Two coupled potential curves

(a) A particle on the line with two internal states has H = −d²/dx² + [[V₁, C], [C, V₂]] (ħ²/2m = 1), with V₁ = 4x² + x, V₂ = x² − 6x + 4 and C = 2x. Enclose its lowest energy E₀.
(b) As in (a), with C = 3x.
(c) As in (a), with C = 5x.

Bounds are rounded outwards (lower ones down, upper ones up). Gaps and percentages come from the rounded numbers as printed.

(a) Each channel obeys −d²/dx² ≥ W′ − W² with a W of its own. So with Uᵢ = Vᵢ + Wᵢ′ − Wᵢ², H ≥ E if U₁ > E and (U₁ − E)(U₂ − E) ≥ C² everywhere.

Take W₁ = W₂ = 2x/3 − 11/6, and E = −21/4. Then
  U₁ − E = 32x²/9 + 31x/9 + 23/9 = (32/9)(x + 31/64)² + 661/384
  U₂ − E = 5x²/9 − 32x/9 + 59/9
  (U₁ − E)(U₂ − E) − C² = 160x⁴/81 − 869x³/81 + 229x²/27 + 1093x/81 + 1357/81 = (160/81)(x² − 869x/320 − 17/10)² + (26047/51120)(x − 284/61)² + 3295x²/27264
so E₀ ≥ −21/4 = −5.25.

Upper bound. Put exp(−a(x − bᵢ)²/2) in channel i, with overlap exp(−a(b₁ − b₂)²/4). For a = 1, b₁ = 8/3 and b₂ = 3, the channels' energies are 1/2 + 2 + 280/9 = 605/18 and 1/2 + 1/2 − 5 = −4, and their coupling is 17e^(−1/36)/3. So E₀ ≤ 533/36 − √((677/36)² + 289e^(−1/18)/9) < −4.79.

So −5.25 ≤ E₀ ≤ −4.79, a gap of 46% of the height above the lower adiabatic curve's minimum (1.01). Numerically (uncertified) E₀ ≈ −4.798. On the same scale the lower bound misses it by 45%, and the upper by 0.79%.

(b) Take W₁ = W₂ = 3x/4 − 13/6, and E = −31/5. Then
  U₁ − E = 55x²/16 + 17x/4 + 203/90 = (55/16)(x + 34/55)² + 373/396
  U₂ − E = 7x²/16 − 11x/4 + 563/90
  (U₁ − E)(U₂ − E) − C² = 385x⁴/256 − 243x³/32 + 649x²/360 + 1223x/60 + 114289/8100 = (385/256)(x² − 972x/385 − 8/3)² + (9/6916)(x + 6916/135)² + 11563x²/48906
so E₀ ≥ −31/5 = −6.2.

For a = 1, b₁ = 11/4 and b₂ = 3, the channels' energies are 1/2 + 2 + 33 = 71/2 and 1/2 + 1/2 − 5 = −4, and their coupling is 69e^(−1/64)/8. So E₀ ≤ 63/4 − √((79/4)² + 4761e^(−1/32)/64) < −5.748.

So −6.200 ≤ E₀ ≤ −5.748, a gap of 44% of the height above the lower adiabatic curve's minimum (1.02). Numerically (uncertified) E₀ ≈ −5.7631. On the same scale the lower bound misses it by 43%, and the upper by 1.5%.

(c) Take W₁ = W₂ = 3x/4 − 9/4, and E = −55/6. Then
  U₁ − E = 55x²/16 + 35x/8 + 233/48 = (55/16)(x + 7/11)² + 457/132
  U₂ − E = 7x²/16 − 21x/8 + 425/48
  (U₁ − E)(U₂ − E) − C² = 385x⁴/256 − 455x³/64 − 1507x²/384 + 4991x/192 + 99025/2304 = (x − 11/3)²[(385/256)(x + 43/33)² + 35/792] + 2(x − 413/216)² + 17351/23328
so E₀ ≥ −55/6 > −9.167.

For a = 1, b₁ = 3 and b₂ = 13/4, the channels' energies are 1/2 + 2 + 39 = 83/2 and 1/2 + 1/2 − 79/16 = −63/16, and their coupling is 125e^(−1/64)/8. So E₀ ≤ 601/32 − √((727/32)² + 15625e^(−1/32)/64) < −8.655.

So −9.167 ≤ E₀ ≤ −8.655, a gap of 49% of the height above the lower adiabatic curve's minimum (1.05). Numerically (uncertified) E₀ ≈ −8.6741. On the same scale the lower bound misses it by 47%, and the upper by 1.8%.